Magnetization steps of spins 1/2 on a polyhedron of 8 triangles and 6 quadrilaterals

All 12 sites have spin s = 1/2. H = Σ J Sᵢ·Sⱼ over 24 bonds:
J = 1 on the path 1–2–…–12, 1–3, 1–6, 2–5, 4–6, 4–8, 4–9, 5–7, 5–8, 6–9, 7–9, 7–11, 8–12, 10–12
Bound the lowest energy E(S) of each total spin. With M the total Sᶻ, which M are provably the ground state's in H − hM?

Bounds on E(S) are rounded outwards (lower ones down, upper ones up), and the largest ε is rounded up. Gaps, steps and percentages come from the printed numbers.

The polarized state has E(6) = 24×0.25 = 6. A magnon Σ uᵢS⁻ᵢ lowers this by ε if εuᵢ = Σⱼ J sⱼ(uᵢ − uⱼ). Here Σⱼ J sⱼ is 1.5 on {1,2,3,10,11,12} and 2.5 on {4…9}, which leads to ε(ε − 1)(ε² − 3ε + 1)(ε² − (9/2)ε + 19/4)²(ε² − (11/2)ε + 27/4)² = 0. The largest ε is the top root of ε² − (11/2)ε + 27/4, just under 3.6514 (2-fold). Magnons are bosons whose hard cores and SᶻSᶻ repulsion (J > 0) only raise the energy, so E(6 − k) ≥ 6 − 3.6514k, and ε is the saturation field.

For S = 3, split H − 2.5M into solvable pieces, whose minima add up to a lower bound. S(A) sums the spins on the sites A, and a ⊗ b → c gives the sizes of two spins and of their sum. M′ is a piece's own M:
  S₁·S₆ − M′ is least at 1/2 ⊗ 1/2 → 0: −0.75 − 1×0 = −0.75; likewise S₂·S₅, S₃·S₄, S₇·S₁₁, S₈·S₁₂ and S₉·S₁₀
  0.5 S(1,2,3)² − 1.5M′ is least at spin 1/2: 0.5×0.75 − 1.5×(1/2) = −0.375; likewise S(10,11,12)²
  0.25 S(4,5,6)² is least at spin 1/2: 0.25×0.75 = 0.1875; likewise S(7,8,9)²
  0.25 S(4,5,8)² − 0.5M′ is least at spin 1/2: 0.25×0.75 − 0.5×(1/2) = −0.0625; likewise S(4,6,9)², S(4,8,9)², S(5,6,7)², S(5,7,8)² and S(6,7,9)²
Bonds in several pieces get their full J: 2×0.5 = 1 on 4–5, 4–8 (and bonds equivalent by symmetry). The pieces' fields total 1.5 + 1 = 2.5 on 1, 2, 3, 10, 11, 12; 1 + 3×0.5 = 2.5 on 4…9. Subtract the squares' s(s+1) terms, 6.75. The sum is −6×0.75 − 2×0.375 + 2×0.1875 − 6×0.0625 − 6.75 = −12, so at M = S, E(S) ≥ −12 + 2.5S.

A moment bound minimizes ⟨H⟩ requiring only ⟨O†O⟩ ≥ 0 for spin polynomials O of a given degree (at degree 3, scalars and vectors on connected sites), and that S² acts as S(S+1) in the moments used. From degree 2 it also uses two facts about a sector's lowest state: ⟨[H, Sᵢ·Sⱼ×Sₖ]⟩ = 0, and ⟨[O, [H, O]]⟩ ≥ 0 for O = Σ c Sᵢ·Sⱼ. At S = 3 the sizes are 10 (<0.1 s), 160 (0.2 s) and 707 (1 s) moments. Certified bounds on E(S), with the pieces retuned for each S:
S | multiplets | magnons ≥ | pieces ≥ | degree 1 ≥ | degree 2 ≥ | degree 3 ≥ | trial ≤
5 | 11 | 2.348 | 2.000 | −3.656 | 2.333 | 2.348 | 2.349
4 | 54 | −1.303 | −2.000 | −6.211 | −0.643 | −0.527 | −0.494
3 | 154 | −4.955 | −4.500 | −8.237 | −3.048 | −2.902 | −2.847
2 | 275 | −8.606 | −7.000 | −9.747 | −4.858 | −4.676 | −4.517
1 | 297 | −12.257 | −8.000 | −10.750 | −6.044 | −5.861 | −5.739
0 | 132 | −15.909 | −9.000 | −11.251 | −6.536 | −6.467 | −6.463

Relative to the spectrum's width, about 6 + 6.463 = 12.463, the worst gaps to the trial energies are 76% for magnons (at S = 0), 20% for pieces (at S = 0), 48% for degree 1 (at S = 5), 2.7% for degree 2 (at S = 2) and 1.3% for degree 3 (at S = 2).

M = S is lowest wherever its trial energy − hS is below the lower bound − hS′ of every other spin S′. That proves these steps below saturation:
  M = 0 between h = 0 and −5.861 + 6.463 = 0.602
  M = 1 between h = −5.739 + 6.467 = 0.728 and −4.676 + 5.739 = 1.063
  M = 2 between h = −4.517 + 5.861 = 1.344 and −2.902 + 4.517 = 1.615
  M = 3 between h = −2.847 + 4.676 = 1.829 and −0.527 + 2.847 = 2.32
  M = 4 between h = −0.494 + 2.902 = 2.408 and 2.348 + 0.494 = 2.842
  M = 5 between h = 2.349 + 0.527 = 2.876 and 6 − 2.349 = 3.651
The widest of these, at 5/6 of the full M, spans 21% of the saturation field.